Boundary terms in a cluster bound for the attractive Hubbard model on the triangular bilayer at n = 7/8

Spin-½ electrons move on an infinite two-dimensional lattice with sites A and B in each cell. Each cell's bonds, with the far end's cell offset in brackets, are of two types:
  α: A–A(1,0), B–B(1,0), A–A(0,1), B–B(0,1), A–A(1,1), B–B(1,1), with t = 1
  β (between the layers): A–B, with t = 1.5
Each site has seven bonds.

  H = −Σ_bonds t T_ij + Σ_sites U d_i,

with T_ij = Σ_σ (c†_iσ c_jσ + h.c.), n_i = n_i↑ + n_i↓ and d_i = n_i↑ n_i↓. Here U = −3. There are n = 7/8 electrons per site, or 7/4 per cell, and e is the ground-state energy per site.

Take the cluster A00 A01 B01 A02 A11 A12, with sites numbered 1 to 6 in that order. Sites are named by position, so B10 is site B of cell (1,0). Which equalities between the means of equivalent operators raise its lower bound on e most, once the weights of H's own terms are optimized?

Bounds are rounded outwards (lower ones down, upper ones up). Gaps and percentages come from the printed numbers.

Averaging a ground state over the lattice's symmetries keeps its energy and gives equivalent terms equal means. All sites are equivalent. So if a cluster operator h has the same total coefficient, for each type of term, as one cell of H − μ Σ n_i, then 2e − 1.75μ = ⟨h⟩, which is at least the lowest level λ of h over all sectors of particle number and Sᶻ. Each bound has its own best μ, and a cluster's means refer to a mixture of the lowest states of h with the right density. The cluster has the bonds α 12 15 24 25 26 46 56, β 23. Equal weights give
  h = −(6/7)(T_12 + T_15 + T_24 + T_25 + T_26 + T_46 + T_56) − 1.5 T_23 − (d_1 + d_2 + d_3 + d_4 + d_5 + d_6) − μ[(1/3)(n_1 + n_2 + n_3 + n_4 + n_5 + n_6)],
and e ≥ −4.4223 at μ ≈ −2.63. The largest sector has 400 states. Some of the means that should agree are (uncertified)
  d_1 0.205, d_2 0.211, d_3 0.499, d_5 0.203;
  T_12 0.572, T_15 1.291, T_25 0.603, T_56 0.856;
  n_1 0.720, n_2 0.870, n_3 1.360, n_5 0.790.
The optimized weights, at μ = −1.78, round to
  h = −2.84(T_12 + T_24)/2 − 0.13(T_15 + T_46)/2 − 2.92(T_25 + T_26)/2 − 0.11 T_56 − 1.5 T_23 − 0.1(d_1 + d_4)/2 − 5.64 d_2 − 0.02 d_3 − 0.24(d_5 + d_6)/2 + 0.11(n_1 + n_4)/2 + 3.29 n_2 + 0.07 n_3 + 0.09(n_5 + n_6)/2.
With 0, 1, 2, … electrons the lowest levels are about 0.00, −2.03, −4.846, −4.832, −4.847, −4.833, −4.844, −4.79, −4.74, −4.61, −4.52, −1.09, 1.12. The proved minimum gives e ≥ [−4.8469 − 1.78 × 1.75]/2 ≥ −3.9810. A separate certificate, not shown, has less rounded coefficients, and its own minimum over all particle numbers gives −3.9799.

Upper bounds come from trial states. Uncorrelated sites, filled at random so as to minimize just the on-site terms, have energy −1.3125. A BCS state (on-site pair amplitudes up to 0.19) gives e ≤ −2.9114. Separate strips holding 5/7 of the bonds, in matrix-product states of bond dimension 50, give e ≤ −2.5624. A gap is the distance from a lower bound to −2.9114, relative to the energy −1.3125 + 2.9114 = 1.5989 gained over the uncorrelated sites.

If operators F and G are equivalent in the lattice, a multiple of F − G may be added to h, and the best one forces ⟨F⟩ = ⟨G⟩. Below, operators are averaged over the permutations generated by (1 4)(5 6). We write X_ij = Σ_σ (c†_iσ c_jσ + h.c.) n_i,−σ, Y_ij = Σ_σ (c†_iσ c_jσ + h.c.)(n_i,−σ − n_j,−σ)² and R_kij = c†_k↑ c†_k↓ (c_i↓ c_j↑ + c_j↓ c_i↑) + h.c. For the five types of operator whose means disagree most, among simple ones on up to three orbitals, imposing just the most violated relation gives
  n_5 T_13 − n_1 T_35, with mean 1.447: e ≥ −3.9261;
  T_13 − T_35, with mean 1.357: e ≥ −3.8847;
  n_2 T_13 − n_2 T_35, with mean 1.187: e ≥ −3.8897;
  n_5 T_34 − n_1 T_36, with mean 1.016: e ≥ −3.9216;
  Y_13 − Y_35, with mean 0.942: e ≥ −3.9164.
Each step below makes such trials and keeps the best, reoptimizing all coefficients. An arrow is a translation, and ~ another symmetry.
step | F | G | their sites | ⟨F⟩, ⟨G⟩ before | both after | lower bound | its rise as a share of the starting gap
1 | T_13 | T_35 | A00 B01 ~ B01 A11 | 0.799, −0.558 | 0.033 | −3.8847 | 8.9%
2 | R_216 | R_516 | A01 A00 A12 ~ A11 A00 A12 | 0.168, −0.125 | 0.189 | −3.8830 | 0.2%
3 | X_56 | X_52 | A11 A12 ~ A11 A01 | 0.388, 0.299 | 0.323 | −3.8786 | 0.4%
4 | X_51 | X_15 | A11 A00 ~ A00 A11 | 0.402, 0.273 | 0.401 | −3.8766 | 0.2%
5 | d_5 T_16 | d_2 T_16 | A11 A00 A12 ~ A01 A00 A12 | −0.114, −0.215 | −0.221 | −3.8760 | 0.1%
6 | R_534 | R_136 | A11 B01 A02 ~ A00 B01 A12 | −0.001, −0.098 | 0.032 | −3.8751 | 0.1%
7 | R_546 | R_156 | A11 A02 A12 ~ A00 A11 A12 | −0.070, −0.153 | −0.107 | −3.8743 | 0.1%
8 | R_536 | R_513 | A11 B01 A12 ~ A11 A00 B01 | 0.024, −0.083 | 0.014 | −3.8737 | 0.1%
9 | X_31 | X_35 | B01 A00 ~ B01 A11 | 0.067, −0.127 | −0.037 | −3.8734 | 0.03%

At step 3 the largest mismatch, 0.143 between n_5 T_13 and n_1 T_35, would have gained 0.0001, against 0.0044 for the one kept.

Optimizing the weights of H's terms imposes 9 relations and gives −3.9799. Whole families, with S_i the spin at i, P_ij = c†_i↑ c†_i↓ c_j↓ c_j↑ + h.c. and S_ij = ½ c†_i σ c_j + h.c. (σ being the Pauli matrices), add to that:
family | more relations | lower bound | share of that gap closed
+ n_k T_ij | 15 | −3.8719 | 10%
+ S_k·S_ij | 15 | −3.8821 | 9.2%
+ T_ij | 1 | −3.8847 | 8.9%
+ d_k T_ij | 15 | −3.8882 | 8.6%
+ R_kij | 15 | −3.8906 | 8.4%
+ X_ij | 11 | −3.9054 | 7.0%
+ Y_ij | 4 | −3.9140 | 6.2%
+ n_k S_i·S_j | 15 | −3.9199 | 5.6%
+ d_k S_i·S_j | 15 | −3.9347 | 4.2%
+ n_k n_i n_j | 4 | −3.9763 | 0.3%
+ S_i·S_j | 4 | −3.9778 | 0.2%
+ P_ij | 4 | −3.9782 | 0.2%
+ n_i d_j | 11 | −3.9790 | 0.1%
+ n_i n_j | 4 | −3.9793 | 0.1%
+ the families on up to two orbitals together | 43 | −3.8629 | 11%
+ the families on up to three orbitals together | 137 | −3.8514 | 12%
The first eight families' largest mismatches at the optimized weights are n_5 T_13 0.826 against n_1 T_35 −0.621; S_3·S_25 0.099 against S_3·S_12 −0.135; T_13 0.799 against T_35 −0.558; d_5 T_13 0.271 against d_1 T_35 −0.199; R_312 0.183 against R_325 −0.136; X_31 0.367 against X_35 −0.339; Y_13 0.552 against Y_35 −0.390; n_5 S_3·S_6 −0.020 against n_5 S_1·S_3 −0.074.
The family d_i d_j, with four relations, gains next to nothing alone and has no row. The last row took 10 s from a warm start, and the nine chosen relations reach 83% of its gain over their starting point.

The gap 0.9400 of the best bound splits among the terms of H by the difference of their uncertified means:
term | coefficient per site | mean in the bound | in the best trial state | part of the gap
d_i | −3 | 0.2357 | 0.2269 | 0.026
T_ij on α bonds | −3 | 0.7861 | 0.5686 | 0.653
T_ij on β bonds | −0.75 | 1.0482 | 0.7001 | 0.261

Result: −3.8514 ≤ e ≤ −2.9114, a gap of 59%. The lower bound comes from adding the families on up to three orbitals together, by a separate certificate that is not shown.